Freezing one spin at a time: a lower bound for an 11-site piece of the triangular lattice in the Hubbard model

The sites, with one orbital each, lie on a triangular grid:

   1           2
 3   4   5   6   7
   8   9  10
            11

The 17 nearest-neighbour bonds are 3–4–5–6–7, 8–9–10–11, 1–3, 1–4, 2–6, 2–7, 3–8, 4–8, 4–9, 5–9, 5–10 and 6–10. The Hamiltonian is H = −t Σ hᵢⱼ + U Σ nᵢ↑nᵢ↓, where hᵢⱼ = Σσ (c†ᵢσ cⱼσ + h.c.) hops along a bond. Here t = 1 and U = 3, so energies are in units of t.

We bound E₀, the lowest energy of this finite lattice model with 10 electrons, from below using only 11×11 matrices.

Bounds are rounded outwards (lower ones down, upper ones up), unless marked “about”. Gaps and percentages come from the printed numbers.

The one-electron levels are −3.587, −2.438, −1.476, −0.488, −0.165, 0.641, 1 (twice), 1.481, 1.936 and 2.096, so 10 free electrons close a shell below a gap of 0.806. Minimizing the one-body part and the interaction separately gives about −16.31. From above, the best determinant found, which breaks spin symmetry with |n↑ − n↓| up to 0.72, gives −9.508 and a Lanczos vector of spin 0 over 213,444 determinants gives E₀ ≤ −10.763, a correlation energy of 1.255.

Every multiplet has a state with five electrons of each spin. Write H = H↑ + H↓, where H↑ has the up spins' one-body terms and half of the interaction. The down electrons don't move in H↑ (a Falicov–Kimball model), so its minimum is found by freezing them on five sites, raising those by 1.5, and filling the lowest five levels. H↓ has the same minimum. There are 462 patterns, in 336 symmetry classes, and all were bounded in interval arithmetic in 0.01 s. These are the lowest eight and the highest two. A bond is cut if just one of its ends holds a frozen electron.

frozen on | equivalent patterns | bonds cut | moving electrons there | energy ≥
{2, 3, 4, 6, 9} | 2 | 12 | 1.13 | −5.9399
{2, 3, 4, 9, 10} | 2 | 12 | 1.12 | −5.9089
{2, 3, 4, 6, 10} | 2 | 12 | 1.17 | −5.8658
{2, 3, 6, 9, 10} | 2 | 11 | 1.13 | −5.8653
{2, 3, 4, 7, 9} | 1 | 10 | 1.20 | −5.8630
{3, 4, 6, 9, 10} | 1 | 12 | 1.17 | −5.8622
{2, 4, 6, 9, 10} | 2 | 11 | 1.16 | −5.8575
{2, 3, 4, 7, 10} | 1 | 12 | 1.18 | −5.8366
{1, 3, 8, 9, 11} | 1 | 7 | 1.71 | −4.8753
{1, 8, 9, 10, 11} | 1 | 8 | 1.71 | −4.7862

With {2, 3, 4, 6, 9} frozen, the filled levels are −2.889, −1.737, −0.954, −0.280 and −0.080, and the next is 1.228. Before rounding, the filled levels add up to the table's first energy, so E₀ ≥ 2×(−5.9399) = −11.8798. That closes 80% of the distance from −16.31 to the upper bound and leaves 89% of the correlation energy.

Nothing yet makes the frozen and the moving electrons share one density, as the two spins do at Sᶻ = 0 in any multiplet. Adding Σ wᵢ(nᵢ↑ − nᵢ↓) to H↑ and subtracting it from H↓ leaves H unchanged, and keeps the halves mirror images. A moving electron now pays wᵢ and a frozen one −wᵢ. The table gives mean densities per spin and site for the pattern above, each rounded on its own, and tuned values of w, with w₁ = 0.

equivalent sites | frozen | moving | trial state | w
1 | 0 | 0.77 | 0.47 | 0
2, 7 | 1/2 | 0.42 | 0.42 | −0.11
3 | 1 | 0.21 | 0.44 | −0.07
4 | 1 | 0.24 | 0.39 | −0.08
5 | 0 | 0.58 | 0.48 | 0.05
6 | 1 | 0.25 | 0.41 | −0.1
8 | 0 | 0.72 | 0.48 | −0.01
9 | 1 | 0.22 | 0.46 | −0.06
10 | 0 | 0.46 | 0.50 | 0.04
11 | 0 | 0.72 | 0.53 | 0.16

lowest patterns now | bonds cut | filled levels' sum ≥ | Σw over the pattern | energy ≥
{2, 4, 5, 10, 11} | 10 | −5.5736 | 0.06 | −5.6336
{2, 3, 4, 5, 10} | 12 | −5.8016 | −0.17 | −5.6316
{1, 2, 4, 5, 8} | 10 | −5.7815 | −0.15 | −5.6315
{2, 3, 4, 9, 10} | 12 | −5.9098 | −0.28 | −5.6298
{2, 5, 6, 9, 11} | 9 | −5.6892 | −0.06 | −5.6292
{1, 2, 4, 8, 10} | 12 | −5.7888 | −0.16 | −5.6288

So E₀ ≥ 2×(−5.6336) = −11.2672, and the gap shrinks by 55%, to 40% of the correlation energy. For other U and electron numbers N the same steps give:

U | N | a lowest pattern at w = 0 | bonds cut | E₀ ≥ | with tuned w | E₀ ≤ (determinant)
−4 | 10 | {1, 2, 5, 8, 11} | 12 | −29.516 | −28.932 | −27.075
0.5 | 10 | {2, 3, 4, 6, 9} | 12 | −15.401 | −15.187 | −15.122
2 | 10 | {2, 3, 4, 6, 9} | 12 | −13.109 | −12.510 | −11.616
4 | 10 | {2, 3, 4, 6, 9} | 12 | −10.846 | −10.304 | −8.087
8 | 10 | {2, 3, 6, 9, 11} | 12 | −8.138 | −7.938 | −5.279
16 | 10 | {2, 3, 6, 9, 11} | 12 | −6.282 | −6.038 | −3.559
3 | 4 | {1, 11} | 3 | −11.775 | −11.164 | −10.790
3 | 6 | {1, 8, 11} | 6 | −13.940 | −13.107 | −12.378
3 | 8 | {1, 2, 8, 9} | 9 | −13.332 | −13.142 | −11.997
3 | 12 | {3, 4, 5, 6, 9, 10} | 8 | −8.215 | −7.438 | −5.531
3 | 14 | {1, 3, 4, 5, 6, 9, 10} | 6 | −2.700 | −1.935 | −0.359
3 | 16 | {1, 3, 4, 5, 6, 8, 9, 10} | 3 | 4.356 | 5.424 | 6.301